Density-matrix bounds for selenoformaldehyde (H₂CSe) as its C–H bonds stretch, (8e, 8o)

The model geometry is planar C2v, with these bond lengths in Å: C–Se 1.74; each C–H 1.10. Angle: H1–C–H2 116°. From there C–H1 and C–H2 are set to r = 0.9, 1.1, 1.3, 1.6, 1.9, 2.2 and 2.8 Å, the pieces moving rigidly. At each point H is the Coulomb Hamiltonian of 8 electrons in the 8 natural orbitals of a ¹A₁ CASSCF/cc-pVDZ solution, with 17 inner orbitals (9 a₁, 1 a₂, 3 b₁, 4 b₂) kept full. This finite model is defined by its integrals in double precision, and its lower bounds say nothing about the continuum.

Orbitals at 1.1 Å (C2v labels; main atomic weights):
1 (a₁): σ(C–H); C 2s 46%, H 1s 40%
2 (b₂): σ(C–H); C 2p 55%, H 1s 43%
3 (a₁): σ(C–Se); Se 4p 46%, C 2p 41%
4 (b₁): π(C–Se); Se 4p 56%, C 2p 43%
5 (b₁): π*(C–Se); C 2p 56%, Se 4p 43%
6 (a₁): σ*(C–Se); Se 4p 43%, C 2s 23%, C 2p 19%
7 (a₁): σ*(C–H); H 1s 53%, C 2p 20%
8 (b₂): σ*(C–H); H 1s 53%, C 2p 38%

E(r) is H's lowest singlet eigenvalue, in millihartree (mEh) from −2438.799 hartree. The correlation energy will mean its depth below the restricted Hartree–Fock solution of H that is reached from Φ, the closed-shell determinant of these orbitals with most weight in that state. How do the lower bounds hold up along this path, and do MP2 or coupled cluster fall below them?

Energy bounds are rounded outwards (lower ones down, upper ones up), and MP2, CCSD and CCSD(T) energies towards E. The bounds' gaps, and the percentages that follow, come from the printed numbers.

⟨H⟩ is linear in the one- and two-electron density matrices (the moments), so its minimum under conditions that every state obeys is a lower bound, here certified in interval arithmetic. The minimizing moments are called the optimum. With annihilators a, occupations n = a†a and their total N, ⟨B†B⟩ ≥ 0 for any linear combination B of monomials aa (D), a†a† (Q) or a†a (G). For aaa (T1) or a†aa (T2), the three-electron terms cancel in ⟨B†B + BB†⟩ ≥ 0. The moments are spin-invariant, and obey the sum rules ⟨X(N − 8)⟩ = ⟨XS_z⟩ = 0 for X = 1 or a†a.

Full CI gives the trial state Ψ (¹A₁), which is numerically exact, so the gaps below are the lower bounds' own slack.
r | natural occupations | weight of Φ | correlation energy | E ≤
0.9 Å | 1.99 1.99 1.97 1.90 0.10 0.03 0.01 0.01 | 0.93 | 97.5 | −28.576
1.1 Å | 1.98 1.98 1.97 1.90 0.10 0.03 0.02 0.02 | 0.92 | 108 | −108.791
1.3 Å | 1.97 1.96 1.96 1.90 0.10 0.04 0.03 0.03 | 0.90 | 122 | −78.071
1.6 Å | 1.97 1.93 1.91 1.90 0.11 0.10 0.07 0.03 | 0.86 | 146 | 15.300
1.9 Å | 1.97 1.89 1.87 1.78 0.23 0.11 0.11 0.03 | 0.77 | 178 | 97.021
2.2 Å | 1.97 1.90 1.87 1.40 0.61 0.11 0.10 0.03 | 0.60 | 220 | 142.315
2.8 Å | 1.97 1.94 1.92 1.03 0.97 0.09 0.04 0.03 | 0.47 | 317 | 147.324

Lower bounds, with each gap as a share of the correlation energy:
r | DQ | DQG | DQG+T1 | DQG+T1+T2
0.9 Å | −467 (450%) | −40.71 (12%) | −31.97 (3.5%) | −28.934 (0.37%)
1.1 Å | −636 (488%) | −124.51 (15%) | −112.91 (3.8%) | −109.286 (0.46%)
1.3 Å | −707 (516%) | −97.48 (16%) | −83.28 (4.3%) | −78.787 (0.59%)
1.6 Å | −846 (590%) | −8.9 (17%) | 7.70 (5.2%) | 14.077 (0.84%)
1.9 Å | −926 (575%) | 68.4 (16%) | 86.38 (6.0%) | 95.176 (1.0%)
2.2 Å | −916 (481%) | 113.9 (13%) | 130.75 (5.3%) | 140.508 (0.82%)
2.8 Å | −886 (326%) | 135.94 (3.6%) | 143.11 (1.3%) | 146.820 (0.16%)
mean seconds | 0.05 | 0.09 | 0.2 | 1.3

Next is the DQG optimum, uncertified. An eigenvalue is the least value of a condition's mean square over B with coefficients of norm 1 (– if above −10⁻⁵).
r | DQG gap | largest difference from Ψ's occupations | T1 eigenvalue | T2 eigenvalue | gap closed by T1
0.9 Å | 12.134 | 0.0091 | −0.0069 | −0.0097 | 72%
1.1 Å | 15.719 | 0.010 | −0.0096 | −0.014 | 74%
1.3 Å | 19.409 | 0.013 | −0.013 | −0.020 | 73%
1.6 Å | 24.2 | 0.018 | −0.020 | −0.029 | 69%
1.9 Å | 28.621 | 0.023 | −0.025 | −0.037 | 63%
2.2 Å | 28.415 | 0.037 | −0.029 | −0.042 | 59%
2.8 Å | 11.384 | 0.025 | −0.018 | −0.030 | 63%

At 1.1 Å, Ψ has the leading weights |22220000⟩ 0.917, |22202000⟩ 0.037, |22111100⟩ 0.012 (digits are occupations of that point's natural orbitals, in order). The DQG optimum violates T1, for example on orbitals 1 [σ(C–H)], 4 [π(C–Se)], 5 [π*(C–Se)] and 7, 8 [σ*(C–H)]. Take B₁ = a₈↓a₇↑a₄↑ and B₂ = a₈↓a₅↑a₁↑ (braces are anticommutators).
rounded mean of | Ψ | DQG
{B₁†, B₁} = n₄↑n₇↑n₈↓ + (1−n₄↑)(1−n₇↑)(1−n₈↓) = 1 − n₄↑ − n₇↑ − n₈↓ + n₄↑n₇↑ + n₄↑n₈↓ + n₇↑n₈↓ | 0.0491 | 0.0537
{B₂†, B₂} = n₁↑n₅↑n₈↓ + (1−n₁↑)(1−n₅↑)(1−n₈↓) | 0.0066 | 0.0001
{B₁†, B₂} = [n₈↓ + (1−n₈↓)]a†₄↑a†₇↑a₅↑a₁↑ = a†₄↑a†₇↑a₅↑a₁↑ | −0.0092 | −0.0120
In the last column the cross term's size exceeds the Cauchy–Schwarz limit √(0.0537×0.0001) = 0.0023. For B = B₁ + 3B₂, ⟨B†B + BB†⟩ = 0.0537 + 9×0.0001 − 6×0.0120 = −0.0174, against 0.0533 in Ψ. Alone, this 2×2 block gives E ≥ −124.41, closing 0.6% of the gap.

That optimum also violates T2, for example on orbitals 1, 2 [σ(C–H)] and 5 [π*(C–Se)]. Take B₁ = a†₁↓a₅↓a₂↑ and B₂ = a†₂↓a₅↓a₁↑.
rounded mean of | Ψ | DQG
{B₁†, B₁} = (1−n₁↓)n₂↑n₅↓ + n₁↓(1−n₂↑)(1−n₅↓) = n₁↓ − n₁↓n₂↑ − n₁↓n₅↓ + n₂↑n₅↓ | 0.0092 | 0.0122
{B₂†, B₂} = n₁↑(1−n₂↓)n₅↓ + (1−n₁↑)n₂↓(1−n₅↓) | 0.0055 | −0.0006
{B₁†, B₂} = −[n₅↓ + (1−n₅↓)]a†₂↑a†₂↓a₁↓a₁↑ = −a†₂↑a†₂↓a₁↓a₁↑ | −0.0037 | −0.0049
The last column's −0.0006 for B₂ is already impossible, and the cross term makes it worse. For B = B₁ + 2B₂, ⟨B†B + BB†⟩ = 0.0122 − 4×0.0006 − 4×0.0049 = −0.0098, against 0.0164 in Ψ. Alone, this 2×2 block gives E ≥ −124.45, closing 0.4% of the gap.

At 1.9 Å, where the DQG gap is largest in mEh, Ψ has the leading weights |22220000⟩ 0.773, |22111100⟩ 0.056, |22202000⟩ 0.054. The DQG optimum violates T2, for example on orbitals 2 [π(C–Se)], 3 [σ(C–H)], 5 [σ*(C–H)] and 7 [π*(C–Se)]. Take B₁ = a†₅↓a₇↑a₃↑ and B₂ = a†₇↓a₇↑a₂↑.
rounded mean of | Ψ | DQG
{B₁†, B₁} = n₃↑(1−n₅↓)n₇↑ + (1−n₃↑)n₅↓(1−n₇↑) = n₅↓ − n₃↑n₅↓ + n₃↑n₇↑ − n₅↓n₇↑ | 0.074 | 0.067
{B₂†, B₂} = n₂↑n₇↑(1−n₇↓) + (1−n₂↑)(1−n₇↑)n₇↓ | 0.008 | 0.001
{B₁†, B₂} = −[n₇↑ + (1−n₇↑)]a†₃↑a†₇↓a₅↓a₂↑ = −a†₃↑a†₇↓a₅↓a₂↑ | −0.017 | −0.026
In the last column the cross term's size exceeds the Cauchy–Schwarz limit √(0.067×0.001) = 0.008. For B = B₁ + 2B₂, ⟨B†B + BB†⟩ = 0.067 + 4×0.001 − 4×0.026 = −0.033, against 0.038 in Ψ. Alone, this 2×2 block gives E ≥ 68.7, closing 1.0% of the gap.

That optimum also violates T1, for example on orbitals 4 [σ(C–H)] and 5, 6 [σ*(C–H)]. For B = a₆↑a₅↑a₄↑, {B†, B} = n₄↑n₅↑n₆↑ + (1−n₄↑)(1−n₅↑)(1−n₆↑) = 1 − n₄↑ − n₅↑ − n₆↑ + n₄↑n₅↑ + n₄↑n₆↑ + n₅↑n₆↑ has the mean 0.002 in Ψ, but −0.006 in that optimum. Alone, this inequality gains next to nothing.

At 2.8 Å, Ψ has the leading weights |22220000⟩ 0.474, |22202000⟩ 0.447, |22020200⟩ 0.014. The DQG optimum violates T2, for example on orbitals 4, 5 [nonbonding] and 6 [π*(C–Se)]. For B = a†₆↓a₅↑a₄↑, {B†, B} = n₄↑n₅↑(1−n₆↓) + (1−n₄↑)(1−n₅↑)n₆↓ = n₆↓ + n₄↑n₅↑ − n₄↑n₆↓ − n₅↑n₆↓ has the mean 0.001 in Ψ, but −0.005 in that optimum. Alone, this inequality, the better of two tried, gives E ≥ 136.04, closing 0.9% of the gap.

MP2, CCSD (iterated from the CISD amplitudes) and CCSD(T) are floating-point values for the same H, on the restricted Hartree–Fock solution that Φ relaxes to. A value below a lower bound is marked with the first rung that shows it. Unmarked values lie above E.
r | HOMO–LUMO gap (hartree) | MP2 | CCSD | CCSD(T)
0.9 Å | 0.49 | −13.0 | −27.26 | −28.03
1.1 Å | 0.50 | −90.5 | −107.20 | −108.19
1.3 Å | 0.50 | −55.5 | −76.10 | −77.34
1.6 Å | 0.50 | 48.1 | 18.5 | 16.39
1.9 Å | 0.42 | 148.4 | 103.3 | 98.90
2.2 Å | 0.27 | 224.9 | 147.4 | 140.40 < DQG+T1+T2
2.8 Å | 0.13 | 177.8 | 150.1 | 146.43 < DQG+T1+T2
CCSD(T) is below this H's exact energy at 2.2 Å and 2.8 Å, at 2.8 Å by at least 146.820 − 146.43 = 0.39 mEh (0.12% of the correlation energy).

One point's lower bound and another's upper bound enclose E(2.8 Å) − E(1.1 Å), which the trial energies put at 256.115.
conditions | at least | at most | width over that
DQG | 135.94 − (−108.791) = 244.731 | 147.324 − (−124.51) = 271.834 | 11%
DQG+T1 | 143.11 − (−108.791) = 251.901 | 147.324 − (−112.91) = 260.234 | 3.3%
DQG+T1+T2 | 146.820 − (−108.791) = 255.611 | 147.324 − (−109.286) = 256.61 | 0.39%
DQG proves that 1.1 Å is the lowest of these points in this orbital space, whereas DQ cannot rule out 0.9 Å, 1.3 Å, 1.6 Å, 1.9 Å, 2.2 Å or 2.8 Å.